Frustrated array of π junctions at offset charge 1/2 on the star lattice: moment bootstrap

On the infinite star lattice (the 3.12.12 tiling, whose triangles are joined by link bonds), each site has a phase θ and an integer charge n = −i∂/∂θ. A site has 2 triangle bonds and 1 link bond. With ν = n − 1/2 and θ_ij = θ_i − θ_j,
H = ½ Σ ν_i² + ½ Σ_triangle cos θ_ij + (1/8) Σ_link cos θ_ij.
Bound the ground-state energy per site, e.

Bounds and proved ranges are rounded outwards (lower ends down, upper ends up). Gaps come from the rounded bounds.

A first lower bound is an uncertainty relation. Let C + iS = −½ Σ_triangle exp i(θ − θ_j) − (1/8) exp i(θ − θ_link) around a site, so that C² + S² ≤ 81/64. For A = ν − i(1/2)S, A†A ≥ 0 reads ν² ≥ ½C − ¼S². A site's energy is at least ½ν² − ½C ≥ (1/8)C² − ¼C − 81/512, so e ≥ −145/512. Using instead ν² ≥ 1/4 and C ≤ 9/8 gives −7/16.

Trial states give the upper bounds 0.0206 from a mean-field product with ⟨n⟩ = 0.50 and |⟨exp iθ⟩| = 0.65; −0.0029 from a product of clusters of 3 sites.

The bootstrap works with the moments of a large periodic lattice's ground state, which stays a ground state when averaged over the space group, complex conjugation, the global phase and (θ, ν) → (−θ, −ν). Let 1 be a neighbour of site 0 across a triangle bond and 2 be a neighbour across a link bond, with a prime for another such neighbour, and average over the choices. Products are Weyl-ordered. Then
e = ½⟨ν²⟩ + ½⟨cos(θ₀ − θ₁)⟩ + (1/16)⟨cos(θ₀ − θ₂)⟩.
Minimizing this under constraints that the ground state obeys gives a lower bound. For any operators O, the matrix ⟨O†O′⟩ is positive (positivity), and ⟨[H, O]⟩ = 0 (stationarity). As no O can lower the energy, the matrix G(O, O′) = ½⟨O†[H, O′] + O′†[H, O]⟩ is positive too (stability). For example,
⟨[H, ν₀ exp i(θ₀ − θ₁)]⟩ = 1/4 + ¼⟨cos(θ₁ − θ₁′)⟩ + (1/16)⟨cos(θ₁ − θ₂)⟩ − ⟨ν₀ν₁ cos(θ₀ − θ₁)⟩ + ⟨ν₀² cos(θ₀ − θ₁)⟩ − ¼⟨cos(2θ₀ − 2θ₁)⟩ − ¼⟨cos(2θ₀ − θ₁ − θ₁′)⟩ − (1/16)⟨cos(2θ₀ − θ₁ − θ₂)⟩ = 0
⟨[H, ν₀ exp i(θ₀ − θ₂)]⟩ = 1/16 + ½⟨cos(θ₁ − θ₂)⟩ − ⟨ν₀ν₂ cos(θ₀ − θ₂)⟩ + ⟨ν₀² cos(θ₀ − θ₂)⟩ − (1/16)⟨cos(2θ₀ − 2θ₂)⟩ − ½⟨cos(2θ₀ − θ₁ − θ₂)⟩ = 0
G(ν, ν) = −½⟨cos(θ₀ − θ₁)⟩ − (1/16)⟨cos(θ₀ − θ₂)⟩
G(exp(iθ), exp(iθ)) = 1/2
G(ν exp(iθ), ν exp(iθ)) = 1/8 + (3/2)⟨ν²⟩ − ½⟨cos(θ₀ − θ₁)⟩ − (1/16)⟨cos(θ₀ − θ₂)⟩
G(exp(iθ), ν exp(iθ)) = 1/4 + ⟨ν²⟩

The first rung is positivity for the operators 1, ν₀, and ν_j and exp ±iθ_0j for the 3 neighbours j of site 0. Later rungs add stationarity and stability, which grow with the moments in use, and these groups of operators (not counting any that the first rung has):
phases (22 operators): exp iθ within four steps
far (34 operators): ν and exp iθ_ij on bonds with an end within two steps
two-step (14 operators): exp iθ_ik for two-step paths ijk that contain site 0
doubles (24 operators): exp 2iθ_ij on bonds at site 0, and exp ±i(θ_ji + θ_jk) for paths ijk that contain site 0
kicks (20 operators): exp iθ_i times 1, ν_i, ν_j or exp iθ_ij on the same bonds
currents (12 operators): ν_i exp ±iθ_ij there
integers: ⟨O†N(N − 1)O′⟩ is positive for phase factors O, as N = n₀ or n₀ + n_j is a whole number
Each dual certificate is checked in interval arithmetic. Its residual is controlled by a priori bounds from ⟨ν²⟩ ≤ 1.4, which holds because e is at most the energy of n = 0.

Each row keeps the earlier constraints. Where there was a choice, the first column shows the gap that each candidate would leave, and the best was taken. Gaps to −0.0029 are relative to the best trial state's gain over the state n = 0, which is 1/8 + 0.0029 = 0.1279.
gap if added | added | moments | largest matrix | e ≥ | gap | seconds (other candidates excluded)
– | first rung | 11 | 11 | −0.1304 | 100% | 0.01
phases 100%, far 95%, two-step 90%, doubles 75%, kicks 74%, currents 74%, integers 80%, stationarity 100%, stability 100% | kicks | 33 | 20 | −0.0973 | 74% | 0.03
phases 73%, far 73%, two-step 73%, doubles 71%, currents 74%, integers 48%, stationarity 73%, stability 73% | integers | 63 | 20 | −0.0642 | 48% | 0.05
phases 47%, far 44%, two-step 44%, doubles 43%, currents 44%, stationarity 44%, stability 46% | doubles | 114 | 35 | −0.0583 | 43% | 0.07
phases 42%, far 42%, two-step 42%, currents 34%, stationarity 41%, stability 39% | currents | 116 | 47 | −0.0467 | 34% | 0.08
phases 33%, far 29%, two-step 28%, stationarity 33%, stability 33% | two-step | 219 | 61 | −0.0387 | 28% | 0.2
phases 28%, far 27%, stationarity 25%, stability 26% | stationarity | 219 | 61 | −0.0354 | 25% | 0.1
phases 25%, far 25%, stability 25% | far | 367 | 93 | −0.0345 | 25% | 0.3
phases 25%, stability 24% | stability | 545 | 93 | −0.0334 | 24% | 0.9
– | phases | 731 | 93 | −0.0334 | 24% | 1
The last rung has 99 stationarity equations. Its gap is 63% without integers, 32% without currents, 27% without doubles, 25% without far, 25% without two-step, 25% without stability, 25% without stationarity and still 24% without kicks or without phases.

Some optimal moments of the first and last rungs follow. They are uncertified, and quantities at an optimum use their unrounded values. Extremizing a moment on the last rung, with the energy held below the best trial state's, proves a range for it. A dash marks a first-rung moment that isn't in e.
moment | first rung | last rung | proved range
⟨ν²⟩ | 0.114 | 0.284 | 0.269 to 0.368
⟨cos(θ₀ − θ₁)⟩ | −0.315 | −0.294 | −0.310 to −0.222
⟨cos(θ₀ − θ₂)⟩ | −0.48 | −0.45 | −0.58 to −0.01
⟨ν₀ν₁⟩ | – | −0.08 | −0.16 to 0.12
⟨cos(2θ₀ − 2θ₁)⟩ | – | −0.05 | −0.08 to 0.14
At the last optimum, G(exp(iθ), ν exp(iθ))² ≤ G(exp(iθ), exp(iθ)) G(ν exp(iθ), ν exp(iθ)) reads 0.534² ≤ 0.500 × 0.726. In all, −0.0334 ≤ e ≤ −0.0029.

With kicks, integers, doubles, currents and two-step added, at other Josephson couplings:
factor | e ≥ | trial state's e | ⟨ν²⟩
1/4 | 0.088 | 0.100 | 0.249 to 0.291
1/2 | 0.048 | 0.069 | 0.249 to 0.338
2 | −0.233 | −0.176 | 0.25 to 0.60
4 | −0.660 | −0.584 | 0.28 to 0.88